Closing an energy window from both sides: two C–C σ bonds and one C–H σ bond of the molecule CC1(N)CC1 with its C2–N bond stretched to 2.45 Å

The molecule C₄H₉N (SMILES CC1(N)CC1, with its heavy atoms numbered from the left), with its C2–N bond stretched from 1.44 to 2.45 Å. Bond lengths in Å: C1–C2 1.51; C2–C4 1.50; C1–H6 1.09. We keep 6 electrons in 6 localized RHF/6-31G orbitals, and freeze the other 34. Filled in the mean field: 1 = σ(C1–C2), 2 = σ(C2–C4), 3 = σ(C1–H6). Empty: 4 = σ*(C2–C4), 5 = σ*(C1–C2), 6 = σ*(C1–H6).

H = Σ h_pq E_pq + ½ Σ (pq|rs)(E_pq E_rs − δ_qr E_ps), where E_pq = a_p†a_q + b_p†b_q, and a and b annihilate up and down electrons. Our bounds are for this finite model, defined by these rounded integrals, with h_pq = h_qp, (pq|rs) = (qp|rs) = (rs|pq) and all others zero. Repulsion integrals under 10 were replaced by their mean field. All energies are in millihartree.
h11 = −3025, h22 = −2620, h33 = −2596, h44 = −1749, h55 = −2097, h66 = −1720, h12 = −136, h13 = −141, h14 = −39, h15 = 29, h16 = −46, h23 = −20, h24 = −269, h25 = 77, h26 = 12, h34 = 12, h35 = −108, h36 = −210, h45 = 40, h46 = −25, h56 = −19
(11|11) = 693, (11|22) = 398, (11|33) = 402, (11|44) = 403, (11|55) = 632, (11|66) = 404, (22|22) = 662, (22|33) = 235, (22|44) = 610, (22|55) = 393, (22|66) = 231, (33|33) = 680, (33|44) = 229, (33|55) = 424, (33|66) = 632, (44|44) = 609, (44|55) = 399, (44|66) = 226, (55|55) = 626, (55|66) = 427, (66|66) = 635
(12|12) = 16, (13|13) = 17, (14|14) = 21, (15|15) = 152, (16|16) = 16, (24|24) = 154, (25|25) = 17, (35|35) = 22, (36|36) = 158, (45|45) = 21, (56|56) = 22
(11|12) = 11, (11|13) = 14, (11|14) = −13, (11|15) = −24, (11|24) = 102, (11|25) = −25, (11|35) = 31, (11|36) = 90, (22|12) = 21, (22|14) = 34, (22|15) = −91, (22|24) = 16, (22|26) = −12, (22|35) = 18, (22|36) = 23, (33|13) = 23, (33|15) = 90, (33|16) = 23, (33|24) = 32, (33|25) = −19, (33|34) = −12, (33|35) = 11, (33|56) = 13, (44|12) = 12, (44|14) = 24, (44|15) = −97, (44|26) = −10, (44|35) = 17, (44|36) = 25, (55|13) = 10, (55|14) = −13, (55|24) = 102, (55|25) = −20, (55|35) = 23, (55|36) = 102, (66|13) = 15, (66|15) = 95, (66|16) = 17, (66|24) = 32, (66|25) = −19, (66|34) = −10, (66|36) = −17
(12|14) = 15, (12|15) = −11, (12|24) = 15, (12|25) = −13, (12|45) = −14, (13|16) = 15, (13|35) = 16, (13|56) = 15, (14|25) = −11, (14|45) = −18, (15|24) = −43, (15|36) = 40, (15|45) = −12, (16|35) = 14, (16|56) = 17, (24|45) = 10, (25|45) = 16, (35|56) = 19

We want a narrow window on the energy E of the lowest singlet. Is the lower bound or the trial state more at fault? The variational 2-RDM (two-electron reduced density matrix) lower bound, or bootstrap, is a semidefinite program. Its unknowns are the one- and two-body moments (expectation values), and it minimizes ⟨H⟩ under conditions that the true state meets. The moments that it finds, the minimizer, need not be those of any state. They can be taken real, and averaged over spin rotations. We start with the sum rules ⟨N⟩ = 6, ⟨E_pq N⟩ = 6⟨E_pq⟩ and ⟨S²⟩ = 0, and with ⟨O†O⟩ ≥ 0 for every O that removes two electrons (the P condition), adds two (Q) or moves one (G). At each step we try further conditions, going on to larger ones, up to a limit, if none gains much. We shortlist them by their results, and from that list keep the cheapest that gains at least two thirds as much as the best. We then try some larger trial states, and take the smallest that would gain more than that condition did. As if full CI were out of reach, we allow at most 148 coefficients.

For orbital 1, say, α1 = a1†a1, β1 = b1†b1, α1′ = 1 − α1, n1 = E11, m1 = 2 − n1, S1 is its spin, and z1, s1 and d1 project on zero, single and double occupation. A configuration lists the number of electrons in each orbital. The upper bound comes from a cheap configuration-interaction (CI) trial state, here CI in the configurations 222000, 220002, 202200, 022020 and 112110, at −10415.636. Its main configurations, with their weights rounded down, are 222000 97.6%, 220002 0.80%, 202200 0.76%, 022020 0.61%, 112110 0.11%. We start from the minimizer's likeliest configuration, and add others, now and later, in order of their gains in perturbation theory. Numbers are computed in floating point unless they are called proved. Proved bounds are rounded outwards. Unproved energies and gains can be off by 1 in their last digit, as we round them so that they add up. Working uses the printed numbers, an expectation value given without working uses the unrounded moments, and a 0 may be a small number rounded.

Step 1. P, Q and G give −10421.508, which leaves a gap of 5.872. We show a few of the moments, rounded, in units of 10⁻⁴. We mostly pick ones that differ a lot from the trial state's, or that a test below depends on.
moment | meaning | trial state | minimizer
d4 | σ*(C2–C4) doubly occupied | 77 | 88
m1m3 | holes in σ(C1–C2) times holes in σ(C1–H6) | 0 | 58
m1n5 | holes in σ(C1–C2) times electrons in σ*(C1–C2) | 259 | 323
m3n5 | holes in σ(C1–H6) times electrons in σ*(C1–C2) | 0 | 57
S1·S4 | spin correlation of σ(C1–C2) and σ*(C2–C4) | 3 | 7
E21² | a pair from σ(C1–C2) to σ(C2–C4) | 0 | 48
E51E63 | electrons from σ(C1–C2) to σ*(C1–C2) and from σ(C1–H6) to σ*(C1–H6) | 0 | −552
Against the trial state, the minimizer changes the terms of H that move no electrons by +7.41. Among the others, it saves most on moving two electrons from σ(C1–C2) and σ(C1–H6) to σ*(C1–C2) and σ*(C1–H6) (−4.94), then a pair from σ(C1–C2) to σ*(C1–C2) (−2.22), then a pair from σ(C2–C4) to σ*(C2–C4) (−1.65).
With K = n4 + n5 + n6 electrons excited, ⟨K(K − 1)⟩/⟨K⟩ would be 1 for double excitations alone. It is 1.00 in the trial state and 1.44 in the minimizer, whose excitations come in larger bunches.

Erdahl's T1 condition is ⟨O†O + OO†⟩ ≥ 0 for any sum O of products of three annihilators. The three-body terms cancel. T2 is like T1, but for products of a creator followed by two annihilators. The negative eigenvalues of the whole T1 matrix, over spin orbitals, add up to −292 in those units, with most weight on products of the orbitals 356 (12%), 124 (10%), 145 (7%) and 156 (7%). Those of T2 add up to −1541, led by 5†15 (4%), 1†36 (4%), 5†24 (3%) and 1†15 (3%).

To find the numbered tests, we scan thousands of simple inequalities at the minimizer, and pick a few that it breaks, favouring short ones with a large estimated gain.

(1) This tests the amplitude for moving a pair from σ(C1–C2) to σ(C2–C4) with the T1 operators u = a1b1a5, v = a2b2a5 and w = a3b3a5, writing (u,v) for ⟨u†v + vu†⟩.
(u,u) = ⟨α1β1α5 + α1′β1′α5′⟩ = ⟨½ n5 + z1 − ½ m1n5⟩ = ½(170) + 76 − ½(323) = −0.5, which is already impossible
(v,v) = ⟨α2β2α5 + α2′β2′α5′⟩ = ⟨½ n5 + z2 − ½ m2n5⟩ = ½(170) + 87 − ½(54) = 145
(w,w) = ⟨α3β3α5 + α3′β3′α5′⟩ = ⟨½ n5 + z3 − ½ m3n5⟩ = ½(170) + 92 − ½(57) = 148.5
(u,v) = ⟨a2†b2†b1a1⟩ = ⟨½ E21²⟩ = ½(48) = 24
(u,w) = ⟨a3†b3†b1a1⟩ = ⟨½ E31²⟩ = ½(41) = 20.5
(v,w) = ⟨a3†b3†b2a2⟩ = ⟨½ E32²⟩ = ½(−12) = −6
For O = 8u − v − w, (O,O) = 64(−0.5) + 145 + 148.5 − 16(24) − 16(20.5) + 2(−6) = −462.5, which is impossible. The trial state gives 286.

(2) The spin of σ(C1–C2) can couple to σ*(C2–C4) only while that holds one electron, and S1·S4 is −¾ in a singlet and ¼ in a triplet. So S1·S4 ≤ ¼ s4.
⟨¼ s4 − S1·S4⟩ = ¼(8) − 7 = −5, which is impossible. The trial state gives 0.

T2′ extends T2 by letting each of its two squares add its own single annihilators, on any of the same orbitals, to O. Braces limit O to some orbitals. Three sets in braces give the orbitals for each of O's three factors. Doublet or quartet limits O to that spin.
A condition's cost is its number of Lagrange multipliers: one for an equation or inequality, and r(r + 1)/2 for each spin block with r rows, which makes 2034 for P, Q and G. Its least eigenvalue is that of its matrix at the current minimizer, in the moments' units, with a row for each distinct product of operators. Its gain is the rise in the bound when we add it and solve again.
To search for good orbitals for a type of condition, we estimate the gains of many choices, solve with up to three of the most promising, and list the best. Other candidates may just take the orbitals of a numbered test. In all we solve with 14 conditions, and list 7.
condition | cost | least eigenvalue | gain
(2) alone | 1 | – | 0.024
quartet T2 on {1,3} | 3 | −1.1 | 0.001
T2 on {1,4}†{3}{6} | 13 | −7.1 | 0.018
(2) for every choice of orbitals | 30 | – | 0.051
T1 on {5}{1,2,3}{1,2,3} | 51 | −7.0 | 0.134
T2′ on {1,4}†{2}{1,4} | 115 | −6.0 | 0.046
T1 on {1,2}{4,5}{2,4,5} | 115 | −8.8 | 0.685
We keep T1 on {1,2}{4,5}{2,4,5}, and the gap falls to 5.187.

We can also lower the upper bound. The trial state has 6 coefficients, one for each spin-adapted configuration, and we try some with more.
trial state | coefficients | fall in energy
the same CI with 121011, 200202, 002220, 020022, 220020, 022200, 202020 and 121002 added | 15 | 3.087
CI with no singly occupied orbital (DOCI) | 20 | −1.176
multireference CISD (up to two electrons moved from 222000 or 220002) | 85 | 3.312
multireference CISD (up to two electrons moved from 222000, 220002 or 202200) | 112 | 3.592
We move to the same CI with 121011, 200202, 002220, 020022, 220020, 022200, 202020 and 121002 added, at −10418.723, and the gap falls to 2.100.

Step 2.
moment | meaning | trial state | minimizer
z3 | σ(C1–H6) empty | 84 | 92
m1m3 | holes in σ(C1–C2) times holes in σ(C1–H6) | 13 | 49
m2m3 | holes in σ(C2–C4) times holes in σ(C1–H6) | 3 | 47
m2n6 | holes in σ(C2–C4) times electrons in σ*(C1–H6) | 3 | 44
E51² | a pair from σ(C1–C2) to σ*(C1–C2) | −1586 | −1659
⟨K(K − 1)⟩/⟨K⟩ is 1.37, against 1.03 in the trial state.

The negative eigenvalues of T1 add up to −271, led by 356 (12%), 135 (10%), 136 (8%) and 246 (7%). Those of T2 add up to −1232, led by 1†36 (4%), 6†15 (4%), 5†15 (4%) and 3†36 (4%).

(3) W = 3 S1·S3 + 2 S3·S6 vanishes unless σ(C1–H6) has an unpaired electron. If only orbital 1 has one too, W ≥ −9/4, and if only 6 has, W ≥ −3/2. If both have, W is 5/4 in the quartet and −5/4 ± ½√7 in the doublets. So, rounding down, W ≥ −(21/8) s3.
⟨(21/8) s3 + 3 S1·S3 + 2 S3·S6⟩ = (21/8)(6) + 3(−6) + 2(−4) = −10.25, which is impossible. The trial state gives 0.9.

(4) This tests the amplitude for moving two electrons from σ(C1–H6) and σ*(C1–C2) to σ(C1–C2) and σ*(C1–H6) with the T2 operators u = a1†a3a6, v = b5†a6b6 and w = b3†b1a6.
(u,u) = ⟨α1′α3α6 + α1α3′α6′⟩ = ⟨½ m3 − ¼ m1m3 + ¼ m1n6 − ¼ m3n6 − ⅓ S1·S3 − ⅓ S1·S6 + ⅓ S3·S6⟩ = ½(190) − ¼(49) + ¼(46) − ¼(370) − ⅓(−6) − ⅓(3) + ⅓(−4) ≈ 1.4
(v,v) = ⟨β5′α6β6 + β5α6′β6′⟩ = ⟨½ n5 + d6 − ½ n5n6⟩ = ½(166) + 91 − ½(51) = 148.5
(w,w) = ⟨β1β3′α6 + β1′β3α6′⟩ = ⟨½ m1 − ¼ m1m3 − ¼ m1n6 + ¼ m3n6 − ⅓ S1·S3 − ⅓ S1·S6 + ⅓ S3·S6⟩ = ½(167) − ¼(49) − ¼(46) + ¼(370) − ⅓(−6) − ⅓(3) + ⅓(−4) ≈ 152
(u,v) = ⟨−a1†b6†b5a3⟩ = ⟨−⅓ E13E65 − ⅙ E63E15⟩ = −⅓(−131) − ⅙(94) = 28
(u,w) = ⟨a3†b3†b1a1⟩ = ⟨½ E31²⟩ = ½(40) = 20
(v,w) = ⟨−b3†b6†b5b1⟩ = ⟨−⅙ E31E65 + ⅙ E61E35⟩ = −⅙(−11) + ⅙(−6) ≈ 0.8
For O = 10u − 2v − w, (O,O) = 100(1.4) + 4(148.5) + 152 − 40(28) − 20(20) + 4(0.8) ≈ −631, which is impossible. The trial state gives 231. Mixing in 631/862 ≈ 73% of the trial state would repair it, so alone it can close at most that much of the gap.

We solve with 12 conditions, and list 8.
condition | cost | least eigenvalue | gain
(3) alone | 1 | – | 0.018
(4) alone | 1 | – | 0.340
(4) with any coefficients | 6 | −6.2 | 0.374
T1 on {5}{1,2,3}{1,2,3} | 51 | −4.8 | 0.109
T2′ on {3,5}†{5}{3,5} | 58 | −5.8 | 0.026
T1 on {5,6}{1,3,5}{1,3,6} | 181 | −11 | 0.822
quartet T1 | 210 | −4.7 | 0.096
T2 on {1,3,5,6}†{3}{3,5,6} | 246 | −9.4 | 0.547
We keep T1 on {5,6}{1,3,5}{1,3,6}, and the gap falls to 1.278.

trial state | coefficients | fall in energy
CI with a fixed number of electrons in each group of orbitals (2 in {1,5}, 2 in {2,4}, 2 in {3,6}) | 37 | −0.367
CISD (up to two electrons moved from 222000) | 55 | −0.269
multireference CISD (up to two electrons moved from 222000 or 220002) | 85 | 0.225
CISDT (up to three electrons moved from 222000) | 120 | −0.246
The condition gained more, so the trial state stays.

Step 3. The unit is now 10⁻⁵.
moment | meaning | trial state | minimizer
d4 | σ*(C2–C4) doubly occupied | 804 | 857
m1m3 | holes in σ(C1–C2) times holes in σ(C1–H6) | 134 | 269
m2n6 | holes in σ(C2–C4) times electrons in σ*(C1–H6) | 27 | 677
m3n4 | holes in σ(C1–H6) times electrons in σ*(C2–C4) | 27 | 704
E61E53 | electrons from σ(C1–C2) to σ*(C1–H6) and from σ(C1–H6) to σ*(C1–C2) | −570 | −1219
Against the trial state, the minimizer changes the terms of H that move no electrons by +2.69. Among the others, it saves most on moving two electrons from σ(C1–C2) and σ(C1–H6) to σ*(C1–C2) and σ*(C1–H6) (−0.57), then an electron from σ(C1–C2) to σ(C2–C4) (−0.50), then a pair from σ(C2–C4) to σ*(C2–C4) (−0.48).
⟨K(K − 1)⟩/⟨K⟩ is 1.36, against 1.03 in the trial state.

The negative eigenvalues of T1 add up to −2090, led by 124 (8%), 234 (8%), 236 (8%) and 246 (8%). Those of T2 add up to −9301, led by 4†24 (4%), 6†36 (4%), 2†24 (3%) and 3†36 (3%).

(5) This tests the amplitude for moving two electrons from σ(C1–C2) and σ*(C1–C2) to σ(C1–H6) and σ*(C1–H6) with the T2 operators u = b1†a3a6 and v = b3†a3a5.
(u,u) = ⟨β1′α3α6 + β1α3′α6′⟩ = ⟨½ m3 − ¼ m1m3 + ¼ m1n6 − ¼ m3n6 + ⅓ S1·S3 + ⅓ S1·S6 + ⅓ S3·S6⟩ = ½(1855) − ¼(269) + ¼(273) − ¼(3522) + ⅓(−88) + ⅓(31) + ⅓(−47) ≈ 13.3
(v,v) = ⟨α3β3′α5 + α3′β3α5′⟩ = ⟨½ m3 − z3 + ⅔ S3·S5⟩ = ½(1855) − 864 + ⅔(31) ≈ 84
(u,v) = ⟨−a6†b3†b1a5⟩ = ⟨−⅓ E31E65 − ⅙ E61E35⟩ = −⅓(−141) − ⅙(22) ≈ 43
For O = 2u − v, (O,O) = 4(13.3) + 84 − 4(43) ≈ −35, which is impossible. The trial state gives 37. So alone it can close at most 35/72 ≈ 49% of the gap.

(6) The spin of σ*(C2–C4) can't pair fully with σ(C2–C4) and σ*(C1–C2) at once. They have spin j ≤ 1, and its product with a spin ½ is at least −(j + 1)/2. So S4·(S2 + S5) ≥ −s4.
⟨s4 + S2·S4 + S4·S5⟩ = 111 + (−65) + (−64) = −18, which is impossible. The trial state gives 0.5.

We can ask that a few orbitals have a positive reduced density matrix, with only the electron numbers and spins that the other orbitals can complete. Its higher moments are new unknowns, shared with any other condition on those orbitals. A density matrix has a row for each allowed state. Higher moments are chosen to make the least eigenvalue as large as possible, even where kept conditions share them.
We solve with 24 conditions, and list 9. From a long list like this one we also drop some at random, but never the best of all.
condition | cost | least eigenvalue | gain
(5) alone | 1 | – | 0.018
quartet T2 on {1,2,4} | 45 | −19 | 0.061
T2 on {1,3}†{3}{5,6} | 46 | −9.7 | 0.031
density matrix of {2,4,5} | 105 | −1.4 | 0.100
T2 on {1,3,5,6}†{3}{3,5,6} | 246 | −9.8 | 0.047
quartet T2 on {1,2,4,5} | 300 | −31 | 0.169
T1 on {1,4}{2,3,5}{1,4,5,6} | 686 | −62 | 0.259
quartet T2 on {1,2,4,5}†{1,4,5,6}{2,4,5,6} | 820 | −42 | 0.203
T1 on {1,2,4,5,6} | 875 | −76 | 0.326
The last addition has cut the gain of T2 on {1,3,5,6}†{3}{3,5,6} from 0.547 to 0.047. We keep T1 on {1,4}{2,3,5}{1,4,5,6}, and the gap falls to 1.019.

trial state | coefficients | fall in energy
the same CI with 112200 and 112020 added | 17 | 0.160
the same CI with 112200, 112020, 022002 and 121020 added | 19 | 0.317
the same CI with 112200, 112020, 022002, 121020, 110112, 101211, 122100 and 212010 added | 25 | 0.409
multireference CISD (up to two electrons moved from 222000, 220002 or 202200) | 112 | 0.505
We move to the same CI with 112200, 112020, 022002 and 121020 added, at −10419.040, and the gap falls to 0.702.

Step 4.
moment | meaning | trial state | minimizer
m1n5 | holes in σ(C1–C2) times electrons in σ*(C1–C2) | 2835 | 2934
m2n6 | holes in σ(C2–C4) times electrons in σ*(C1–H6) | 27 | 731
m3n4 | holes in σ(C1–H6) times electrons in σ*(C2–C4) | 27 | 747
E21² | a pair from σ(C1–C2) to σ(C2–C4) | 246 | 318
E61E53 | electrons from σ(C1–C2) to σ*(C1–H6) and from σ(C1–H6) to σ*(C1–C2) | −564 | −1039
⟨K(K − 1)⟩/⟨K⟩ is 1.37, against 1.03 in the trial state.

The negative eigenvalues of T1 add up to −755, led by 234 (10%), 124 (8%), 356 (7%) and 224 (7%). Those of T2 add up to −4046, led by 4†24 (7%), 6†36 (6%), 3†36 (5%) and 2†24 (4%).

(7) This tests the amplitude for moving a pair from σ(C1–C2) to σ(C2–C4) with the T1 operators u = a1b1a5, v = a2b2a5 and w = a3b3a5.
(u,u) = ⟨α1β1α5 + α1′β1′α5′⟩ = ⟨½ n5 + z1 − ½ m1n5⟩ = ½(1636) + 672 − ½(2934) = 23
(v,v) = ⟨α2β2α5 + α2′β2′α5′⟩ = ⟨½ n5 + z2 − ½ m2n5⟩ = ½(1636) + 832 − ½(296) = 1502
(w,w) = ⟨α3β3α5 + α3′β3′α5′⟩ = ⟨½ n5 + z3 − ½ m3n5⟩ = ½(1636) + 861 − ½(294) = 1532
(u,v) = ⟨a2†b2†b1a1⟩ = ⟨½ E21²⟩ = ½(318) = 159
(u,w) = ⟨a3†b3†b1a1⟩ = ⟨½ E31²⟩ = ½(282) = 141
(v,w) = ⟨a3†b3†b2a2⟩ = ⟨½ E32²⟩ = ½(−103) = −51.5
For O = 11u − v − w, (O,O) = 121(23) + 1502 + 1532 − 22(159) − 22(141) + 2(−51.5) = −886, which is impossible. The trial state gives 304.

We solve with 18 conditions, and list 9.
condition | cost | least eigenvalue | gain
T1 on {5}{1,2,3}{1,2,3} | 51 | −7.8 | 0.032
quartet T2 on {1,2,4,5} | 300 | −17 | 0.098
T2 on {2,4,5}†{1,2}{4,5} | 378 | −13 | 0.051
T1 on {1,5}{1,2,3,4}{2,3,4,5} | 573 | −23 | 0.147
density matrix of {1,2,4,5} | 860 | −1.0 | 0.218
T1 on {1,2,4,5,6} | 875 | −41 | 0.141
T2′ on {1,2,4,5}†{1,4,5}{1,2,4,5} | 2646 | −32 | 0.153
all of T1 | 2695 | −54 | 0.296
quartet T2 on {2,3,4,5,6}†{1,3,4,5,6}{2,3,4,5,6} | 2850 | −42 | 0.217
We keep the density matrix of {1,2,4,5}, and the gap falls to 0.484.

trial state | coefficients | fall in energy
the same CI with 110112 and 101211 added | 23 | 0.065
the same CI with 110112, 101211, 122100 and 022011 added | 25 | 0.096
CI with at most two singly occupied orbitals | 110 | −4.089
multireference CISD (up to two electrons moved from 222000, 220002 or 202200) | 112 | 0.188
The condition gained more, so the trial state stays.

Step 5. The unit is now 10⁻⁴.
moment | meaning | trial state | minimizer
m2n4 | holes in σ(C2–C4) times electrons in σ*(C2–C4) | 335 | 341
m2n6 | holes in σ(C2–C4) times electrons in σ*(C1–H6) | 3 | 53
m3n4 | holes in σ(C1–H6) times electrons in σ*(C2–C4) | 3 | 54
n4n6 | electrons in σ*(C2–C4) times electrons in σ*(C1–H6) | 3 | 53
E51E42 | electrons from σ(C1–C2) to σ*(C1–C2) and from σ(C2–C4) to σ*(C2–C4) | 604 | 638
Against the trial state, the minimizer changes the terms of H that move no electrons by +1.27. Among the others, it saves most on moving two electrons from σ(C1–C2) and σ(C2–C4) to σ*(C2–C4) and σ*(C1–C2) (−0.31), then two electrons from σ(C1–C2) and σ(C1–H6) to σ*(C1–C2) and σ*(C1–H6) (−0.31), then a pair from σ(C1–H6) to σ*(C1–H6) (−0.21).
⟨K(K − 1)⟩/⟨K⟩ is 1.27, against 1.03 in the trial state.

The negative eigenvalues of T1 add up to −57, led by 234 (11%), 246 (10%), 156 (9%) and 356 (8%). Those of T2 add up to −277, led by 6†36 (6%), 3†36 (6%), 4†24 (5%) and 2†24 (4%).

(8) This tests the amplitude for moving an electron from σ(C2–C4) to σ*(C1–H6) with the T1 operators u = a2b2a4, v = a2a4b6 and w = a1b1a4.
(u,u) = ⟨α2β2α4 + α2′β2′α4′⟩ = ⟨½ n4 + z2 − ½ m2n4⟩ = 2
(v,v) = ⟨α2α4β6 + α2′α4′β6′⟩ = ⟨½ m2 − ¼ m2n4 − ¼ m2n6 + ¼ n4n6 + ⅓ S2·S4 − ⅓ S2·S6 − ⅓ S4·S6⟩ = 2
(w,w) = ⟨α1β1α4 + α1′β1′α4′⟩ = ⟨½ n4 + z1 − ½ m1n4⟩ = 146
(u,v) = ⟨b6†b2α2′ − b6†b2α4⟩ = ⟨½ E62m2 − ⅓ E62n4 − ⅙ E42E64⟩ = −3
(u,w) = ⟨a2†b2†b1a1⟩ = ⟨½ E21²⟩ = 14
(v,w) = ⟨−a2†b6†b1a1⟩ = ⟨−½ E21E61⟩ = 0
For O = 9u + 7v − w, (O,O) = 81(2) + 49(2) + 146 + 126(−3) − 18(14) − 14(0) = −224, which is impossible. The trial state gives 76. So alone it can close at most 224/300 ≈ 75% of the gap.

We solve with 9 conditions, and list 6.
condition | cost | least eigenvalue | gain
(8) alone | 1 | – | 0.004
(8) with any coefficients | 6 | −1.9 | 0.005
T2 on {1,2,4,6}†{1,2}{3,4,5} | 1476 | −2.8 | 0.008
all of T1 | 2695 | −4.1 | 0.128
quartet T2 | 4095 | −4.6 | 0.126
T2′ on {2,3,5,6}†{3,5,6}{1,3,4,6} | 4944 | −3.6 | 0.107
We keep all of T1, and the gap falls to 0.356.

trial state | coefficients | fall in energy
the same CI with 110112 and 101211 added | 23 | 0.065
the same CI with 110112, 101211, 122100 and 022011 added | 25 | 0.096
the same CI with 110112, 101211, 122100, 022011, 221001, 122010, 211101 and 212010 added | 30 | 0.127
multireference CISD (up to two electrons moved from 222000, 220002 or 202200) | 112 | 0.188
We move to multireference CISD (up to two electrons moved from 222000, 220002 or 202200), at −10419.228, and the gap falls to 0.168.

We stop here, as the gap is under 0.3.

These five additions cost 4537. Leaving out each addition in turn would lose 0.000, 0.000, 0.000, 0.050 and 0.128. So T1 on {1,4}{2,3,5}{1,4,5,6}, for one, could now be dropped. For comparison, with the last trial state, P, Q and G would leave 0.218 with all of T1 at a cost of 2695, or 0.036 with all of T2′ at a cost of 30201.

For the conditions that we kept, the Lagrange multipliers write H as a constant plus terms with nonnegative expectation values (a sum-of-squares certificate, too long to print). Rounding them and the trial state, checking in exact arithmetic and rounding the result outwards proves −10419.397 ≤ E ≤ −10419.228.
Evaluating the certificate in the trial state shows where the remaining gap is, rounded so as to add up: 0.007 in P, 0.005 in Q, 0.110 in G, 0.016 in the density matrix of {1,2,4,5} and 0.030 in all of T1. The other conditions have under 0.001 each. Full CI, which is affordable here, gives −10419.246, so 0.018 of the gap is the trial state's own error.